The electric field gradient at Cl in FOCl from density matrices under an energy cap

FOCl lies in the yz plane, with z pointing from O to Cl and F on the +y side. It has F–O = 1.42 Å, O–Cl = 1.71 Å and ∠FOCl = 107°. Ĥ is the Coulomb Hamiltonian of 12 electrons (22 more are frozen) in 8 orbitals: 10a′² 11a′² 3a″² 12a′² 13a′² 4a″² of Hartree–Fock (RHF) in cc-pVDZ, and the 2 virtual combinations closest to the STO-3G space. Its rounded integrals define a finite-basis problem, not the continuum one. Energies are in mEh, with totals counted from E(RHF) = −633.587 Eh. The Fock levels are 10a′ −746 (65% on F), 11a′ −722 (48% on F), 3a″ −611, 12a′ −596 (41% on O), 13a′ −511 (91% on Cl), 4a″ −482 (74% on Cl), 14a′ 129 (52% on Cl) and 15a′ 241 (57% on O). Percentages are uncertified weights of orbitals on atoms and, below, of vectors in excitations i → a of the RHF determinant (only the largest are listed).

ψ is the lowest of 184 ¹A′ states (in Cs), and A is the electric field gradient at Cl, Σq(3x² − r²)/r⁵ over all other charges q, about that nucleus (in a.u.). Operators are projected on these states. Enclose ⟨A⟩ in ψ by semidefinite programs over the 616 elements of the one- and two-electron density matrices, given the electron number N, the spin S and an upper bound U on the energy. Bounds are rounded outwards. Widths are taken from the printed bounds; other table entries, intermediate steps and diagnostics use unrounded values.

The one-electron matrix of A has the rounded eigenvalues −5.32, 0.01 (×2), 0.02 (×2), 0.03, 2.73, 3.45, and the nuclei and frozen electrons add −0.39. Filling the unrounded ones from either end with 6 pairs gives A₋ = −10.9 ≤ A ≤ A₊ = 12.2. Shell by shell, RHF gives −0.395 (nuclei and frozen electrons) + 2×0.290 (10a′) + 2×0.277 (11a′) − 2×1.124 (3a″) + 2×0.790 (12a′) + 2×2.507 (13a′) − 2×4.182 (4a″) ≈ −3.28. Every state has ⟨O†O⟩ ≥ 0 for O ~ aa (D), a†a† (Q) and a†a (G), and ⟨O†O + OO†⟩ ≥ 0 for aaa (T1). For O ~ a†a that keep its spin and spatial symmetry, the eigenstate ψ also obeys 16 Brillouin equations ⟨[Ĥ, O]⟩ = 0 (B) and, being the lowest, stability, ⟨[O†, [Ĥ, O]]⟩ ≥ 0 (St). So ⟨A⟩ lies between the extremes of A over all density matrices that pass these tests and have ⟨Ĥ⟩ ≤ U; no gap is needed. With U = −82.94, from full CI, verified dual solutions give these intervals, whose widths are in units of 0.168, the distance from RHF's −3.279 to the uncertified true −3.111:
conditions | largest block | seconds | energy ≥ | ⟨A⟩ | width
D and occupations ≤ 2 | 24 | 0.25 | −9170 | [−10.9, 12.2] | 140
DQ | 24 | 0.45 | −208 | [−5.0, 4.8] | 58
DQG | 40 | 0.92 | −85.8 | [−3.39, −2.81] | 3.5
DQG + B | 40 | 0.85 | −85.8 | [−3.20, −2.95] | 1.5
DQG + T1 | 94 | 2.6 | −85.0 | [−3.35, −2.85] | 3.0
DQG + T1 + B | 94 | 2.3 | −85.0 | [−3.18, −2.97] | 1.2

B removes 57% of the DQG width. It cannot raise the energy bound, since the relaxed set is closed under orbital rotations. T1 takes the distance from that bound to U from 2.86 to 2.06, for which a square-root law predicts a width of 0.58×√(2.06/2.86) ≈ 0.49; it is 0.5. Keeping occupations between 0 and 2, DQG + B gives [−3.22, −2.89] without D, [−3.4, −0.9] without Q and [−4.5, 4.7] without G.

On states of this N and S, with the squares O†O sorted by O's spin, the DQG certificates read, with rounded multipliers, A + 3.39 ⪰ 0.0494(U − Ĥ) + squares, whose mean in ψ includes 71% from singlet G, 10% from singlet Q and 7.0% from triplet Q; and −2.81 − A ⪰ 0.0555(U − Ĥ) + squares, whose mean in ψ includes 65% from singlet G, 14% from singlet Q and 7.7% from triplet G. DQG's extreme one-electron density matrices (uncertified) differ most in:
element | of A | at the minimum | in ψ | at the maximum
12a′–14a′ | 1.24 | −0.006 | 0.061 | 0.124
10a′–14a′ | 0.74 | −0.026 | −0.001 | 0.016
11a′–14a′ | 0.5 | −0.035 | −0.013 | 0.005
13a′–15a′ | 0.35 | −0.045 | −0.022 | −0.008
The minimum has |⟨[Ĥ, O]⟩| = 95 for the rotation of 12a′ into 14a′, and a violated doublet T1 condition, led by a(11a′) a(11a′) a(15a′). The maximum has |⟨[Ĥ, O]⟩| = 88 for the rotation of 12a′ into 14a′, and a violated doublet T1 condition, led by a(12a′) a(15a′) a(14a′).

Looser caps give these intervals, beside the extremes over genuine states under the same cap:
cap U | all ¹A′ states (uncertified) | DQG | DQG + B | DQG + B + St
none | – | [−10.9, 12.2] | [−10.2, 12.2] | [−5.6, 12.2]
0 (RHF) | [−4.6, −0.6] | [−4.6, 0.3] | [−3.7, 0.0] | [−3.7, 0.0]
−79.4 (CISD) | [−3.42, −2.79] | [−3.53, −2.65] | [−3.24, −2.81] | [−3.24, −2.81]
−82.94 (full CI) | [−3.125, −3.097] | [−3.39, −2.81] | [−3.20, −2.95] | [−3.20, −2.95]

Under the CISD cap, DQG + B gives a narrower interval than perfect knowledge of which density matrices belong to states would. With no cap, B and St leave 77% of DQG's interval, and B alone 97%. The RHF value, −3.279, is first excluded by DQG + B, and DQG + T1 + B proves that correlation in this space raises ⟨A⟩ by 0.09 to 0.31 a.u. ⟨A⟩ is negative, as DQG is the first to prove.